An angle-dependent inverse-square term in two dimensions

(a) In polar coordinates in two dimensions, let K = −∇² + 16r² + V(θ)/r² with V = −(1/5) cos 2θ + cos 3θ (ħ²/2m = 1). Decide whether K is bounded below among states odd in θ, and if so enclose its lowest energy E₀ there.
(b) As in (a), with V = −(1/2) cos 2θ + cos 3θ.
(c) As in (a), with V = −2 cos 2θ + cos 3θ.

Bounds are rounded outwards (lower ones down, upper ones up). Gaps and percentages come from the rounded numbers as printed.

(a) Let Λ be the lowest level among states odd in θ of the angular operator H = −d²/dθ² + V. The radial problem has Λ/r², so by Hardy's inequality K is bounded below in this sector if Λ > 0, and not if Λ < 0. Writing ψ = f(θ) sin θ turns H into −Δ + V on f, where Δf = f″ + 2f′ cot θ, with weight sin²θ, and V gains the constant 1. With c = cos θ ∈ [−1, 1] and the constant 1 included, V = 4c³ − 2c²/5 − 3c + 6/5.

For real W(θ), integrating ‖f′ + Wf‖² by parts gives H = A†A + U, with A = d/dθ + W and U = V + div W − W², where div W = W′ + 2W cot θ. As A†A ≥ 0, Λ ≥ inf U, and a number lies under U if the difference can be written with no negative term. With W = (bc² + a) sin θ, U = b²c⁶ + (2ab − b²)c⁴ + (5b + 4)c³ + (a² − 2ab − 2/5)c² + (3a − 2b − 3)c + 6/5 − a², and inf U is largest near a = 0.409 and b = −0.742. For W = (1/2 − 5c²/6) sin θ,
  div W = 19c/6 − 25c³/6 and W² = −25c⁶/36 + 55c⁴/36 − 13c²/12 + 1/4
  U = 25c⁶/36 − 55c⁴/36 − c³/6 + 41c²/60 + c/6 + 19/20
  U − 4/5 = (c + 1)(1 − c)[(5/108)(c + 9/5)² + (25/36)c²(c + 1)(1 − c) + 5c²/54] ≥ 0
so Λ ≥ 4/5 = 0.8.

Take f = 1 + c/3, so that f′ = −(1/3) sin θ. Averaging over the normalized measure, ⟨cⁿ⁺²⟩/⟨cⁿ⟩ = (n + 1)/(n + 4) and odd moments vanish, so ⟨c²⟩ = 1/4 and ⟨c⁴⟩ = 1/8. Then
  norm = ⟨c²/9 + 2c/3 + 1⟩ = 1/36 + 1 = 37/36
  kinetic = ⟨−c²/9 + 1/9⟩ = −1/36 + 1/9 = 1/12
  potential = ⟨4c⁵/9 + 118c⁴/45 + 17c³/5 − 34c²/15 − 11c/5 + 6/5⟩ = 59/180 − 17/30 + 6/5 = 173/180
and Λ ≤ (1/12 + 173/180)/(37/36) = 188/185 < 1.02.

So K is bounded below in this sector. Its Friedrichs extension has E₀ = 8(1 + √Λ), which increases with Λ: E₀ ≥ 8(1 + √(4/5)) = 8 + 16√5/5 > 15.15 and E₀ ≤ 8(1 + √(188/185)) = 8 + 16√8695/185 < 16.07.

So 15.15 ≤ E₀ ≤ 16.07, a gap of 5.8% of E₀ itself. Numerically (uncertified) E₀ ≈ 15.998. On the same scale the lower bound misses it by 5.3%, and the upper by 0.45%.

(b) With c = cos θ ∈ [−1, 1] and the constant 1 included, V = 4c³ − c² − 3c + 3/2.

With W = (bc² + ac) sin θ, U = b²c⁶ + 2abc⁵ + (a² − b²)c⁴ + (−2ab + 5b + 4)c³ + (−a² + 4a − 1)c² − (2b + 3)c + 3/2 − a, and inf U is largest near a = 0.717 and b = −1.01. For W = (3c/4 − c²) sin θ,
  div W = −5c³ + 3c² + 2c − 3/4 and W² = −c⁶ + 3c⁵/2 + 7c⁴/16 − 3c³/2 + 9c²/16
  U = c⁶ − 3c⁵/2 − 7c⁴/16 + c³/2 + 23c²/16 − c + 3/4
  U − 1/2 = (c − 1/2)² + c²(1 − c)[(c + 1/3)²(7/6 − c) + (13c/48 + 133/432)] ≥ 0
so Λ ≥ 1/2 = 0.5.

Take f = 1 + c/2, so that f′ = −(1/2) sin θ. Averaging over the normalized measure, ⟨cⁿ⁺²⟩/⟨cⁿ⟩ = (n + 1)/(n + 4) and odd moments vanish, so ⟨c²⟩ = 1/4 and ⟨c⁴⟩ = 1/8. Then
  norm = ⟨c²/4 + c + 1⟩ = 1/16 + 1 = 17/16
  kinetic = ⟨−c²/4 + 1/4⟩ = −1/16 + 1/4 = 3/16
  potential = ⟨c⁵ + 15c⁴/4 + 9c³/4 − 29c²/8 − 3c/2 + 3/2⟩ = 15/32 − 29/32 + 3/2 = 17/16
and Λ ≤ (3/16 + 17/16)/(17/16) = 20/17 < 1.18.

So K is bounded below in this sector. Its Friedrichs extension has E₀ = 8(1 + √Λ), which increases with Λ: E₀ ≥ 8(1 + √(1/2)) = 8 + 4√2 > 13.65 and E₀ ≤ 8(1 + √(20/17)) = 8 + 16√85/17 < 16.68.

So 13.65 ≤ E₀ ≤ 16.68, a gap of 18% of E₀ itself. Numerically (uncertified) E₀ ≈ 16.543. On the same scale the lower bound misses it by 17%, and the upper by 0.83%.

(c) With c = cos θ ∈ [−1, 1] and the constant 1 included, V = 4c³ − 4c² − 3c + 3.

With W = (bc² + ac) sin θ, U = b²c⁶ + 2abc⁵ + (a² − b²)c⁴ + (−2ab + 5b + 4)c³ + (−a² + 4a − 4)c² − (2b + 3)c + 3 − a, and inf U is largest near a = 1.56 and b = −1.15. For W = (3c/2 − c²) sin θ,
  div W = −5c³ + 6c² + 2c − 3/2 and W² = −c⁶ + 3c⁵ − 5c⁴/4 − 3c³ + 9c²/4
  U = c⁶ − 3c⁵ + 5c⁴/4 + 2c³ − c²/4 − c + 3/2
  U − 37/32 = (c − 1/2)²[(c + 3/5)²[(1 − c)(11/5 − c) + 7/25] + (2411/5000 − 81c/250)] + c²/8 ≥ 0
so Λ ≥ 37/32 > 1.156.

Take f = 1 + c/2 + c²/2, so that f′ = (−c − 1/2) sin θ. Averaging over the normalized measure, ⟨cⁿ⁺²⟩/⟨cⁿ⟩ = (n + 1)/(n + 4) and odd moments vanish, so ⟨c²⟩ = 1/4, ⟨c⁴⟩ = 1/8 and ⟨c⁶⟩ = 5/64. Then
  norm = ⟨c⁴/4 + c³/2 + 5c²/4 + c + 1⟩ = 1/32 + 5/16 + 1 = 43/32
  kinetic = ⟨−c⁴ − c³ + 3c²/4 + c + 1/4⟩ = −1/8 + 3/16 + 1/4 = 5/16
  potential = ⟨c⁷ + c⁶ + 9c⁵/4 − 7c⁴/4 − 9c³/4 − 13c²/4 + 3⟩ = 5/64 − 7/32 − 13/16 + 3 = 131/64
and Λ ≤ (5/16 + 131/64)/(43/32) = 151/86 < 1.756.

So K is bounded below in this sector. Its Friedrichs extension has E₀ = 8(1 + √Λ), which increases with Λ: E₀ ≥ 8(1 + √(37/32)) = 8 + √74 > 16.602 and E₀ ≤ 8(1 + √(151/86)) = 8 + 4√12986/43 < 18.601.

So 16.602 ≤ E₀ ≤ 18.601, a gap of 11% of E₀ itself. Numerically (uncertified) E₀ ≈ 18.5691. On the same scale the lower bound misses it by 11%, and the upper by 0.17%.